An electron in a layer with a magnetic field and Robin walls: Temple and Lehmann bounds

In effective atomic units, H = −½ d²/dz² + 0.125(z − 1.5)² acts in the 1D continuum region 0 < z < 3, with ∂ψ/∂z = ψ at z = 0 and ∂ψ/∂z = 0 at z = 3. A magnetic field B = 0.5 lies in the plane of the walls, and the momentum along them centres its parabola at z = 1.5. Enclose E, the lowest level.

Bounds, including intermediate ones, are rounded outwards (lower ones down, upper ones up). Gaps and percentages come from the printed numbers.

If E < ρ ≤ E₂, the second level, then (H − E)(H − ρ) ≥ 0. That gives Temple's E ≥ ⟨H⟩ − variance/(ρ − ⟨H⟩) whenever ⟨H⟩ < ρ. Since 9/32 − 0.375z + 0.125z² ≥ 0, and the second level without it is at least 0.8059, E₂ ≥ 0.8059. Rounding down, take ρ = 0.8.

Put z = 3x and write ψ = f(x). On 0 < x < 1,
  Hf = [−16f″ + (81 − 324x + 324x²)f]/288.
The measure is dx, and f needs f′(0) = 3f(0) and f′(1) = 0. The first three basis functions are
  f₁ = 2 + 6x − 3x²,  Hf₁ = 43/48 − (9/16)x − (171/32)x² + (81/8)x³ − (27/8)x⁴
  f₂ = 3x² − 2x³,  Hf₂ = −1/3 + (2/3)x + (27/32)x² − (63/16)x³ + (45/8)x⁴ − (9/4)x⁵
  f₃ = 4x³ − 3x⁴,  Hf₃ = −(4/3)x + 2x² + (9/8)x³ − (171/32)x⁴ + (63/8)x⁵ − (27/8)x⁶
i, j | ⟨fᵢ, fⱼ⟩ | ⟨fᵢ, Hfⱼ⟩ | ⟨Hfᵢ, Hfⱼ⟩
1, 1 | 84/5 | 4733/1680 | 9559/16128
1, 2 | 23/10 | 2641/6720 | 5917/71680
2, 2 | 13/35 | 73/672 | 701797/10644480
1, 3 | 66/35 | 2309/6720 | 49211/394240
2, 3 | 9/28 | 1433/13440 | 3065281/42577920
3, 3 | 2/7 | 529/4620 | 6939659/69189120

Alone, f₁ has ⟨H⟩ = 4733/28224 ≈ 0.16769 and variance 0.007158. Subtracting 0.007158/0.6323 ≈ 0.01132 gives E ≥ 0.1563.
The 2×2 secular equation ε² − 1.11956ε + 0.159566 ≈ 0 has roots 0.16763 and 0.95194 (rounded up), so E ≤ 0.16763. Lehmann's vector, which maximizes the Temple bound, is near
  f = f₁ + f₂ = 2 + 6x − 2x³,
  Hf = 9/16 + (5/48)x − (9/2)x² + (99/16)x³ + (9/4)x⁴ − (9/4)x⁵,
with ⟨H⟩ = 1559/9144 ≈ 0.17049 and variance 0.008767. Subtracting 0.008767/0.6295 ≈ 0.01393 gives E ≥ 0.1565.
The 3×3 secular equation ε³ − 3.79506ε² + 3.13673ε − 0.418472 ≈ 0 has roots 0.16487, 0.94542 and 2.6848 (rounded up), so E ≤ 0.16487. Lehmann's vector is near
  f = 3f₁ + 6f₂ − 7f₃ = 6 + 18x + 9x² − 40x³ + 21x⁴,
  Hf = 11/16 + (559/48)x − (799/32)x² − (9/8)x³ + (1953/32)x⁴ − (549/8)x⁵ + (189/8)x⁶,
with ⟨H⟩ ≈ 0.1652198 and variance 4.406e-4. Subtracting 4.406e-4/0.6348 ≈ 0.0006941 gives E ≥ 0.164525.

More polynomials close the gap, which is given relative to Δ = E₂ − E ≈ 0.773:
functions | Ritz upper | Temple with Ritz's vector | Lehmann lower | gap/Δ | seconds
1 | 0.168 | 0.156 | 0.156 | 0.016 | 0.002
2 | 0.168 | 0.156 | 0.156 | 0.016 | 0.003
3 | 0.16487 | 0.16443 | 0.16453 | 4.4e-4 | 0.003
4 | 0.164832 | 0.164759 | 0.164767 | 8.4e-5 | 0.004
6 | 0.16482751 | 0.16482675 | 0.16482688 | 8.2e-7 | 0.009
8 | 0.16482749252 | 0.16482749166 | 0.16482749187 | 8.4e-10 | 0.01

The lower bound that each floor gives, with three functions (the last is min Hψ/ψ for a polynomial with one node):
floor | ρ | Lehmann
potential's minimum | 0.8059 | 0.164538
local energy | 0.937 | 0.164743
At ρ = 0.8, raising the lower bound from 0.16453 to 0.16482749187 closes 87% of the 3-function gap.

Local-energy bounds on the same level as the outer wall moves:
outer wall's z | lower | upper
2.1 | 0.17758 | 0.17759
2.7 | 0.15477 | 0.15478
3 | 0.16482 | 0.16483
3.9 | 0.22895 | 0.22896
Enlarging the cavity from 2.7 to 3 raises the level, which couldn't happen with ψ = 0 on that wall.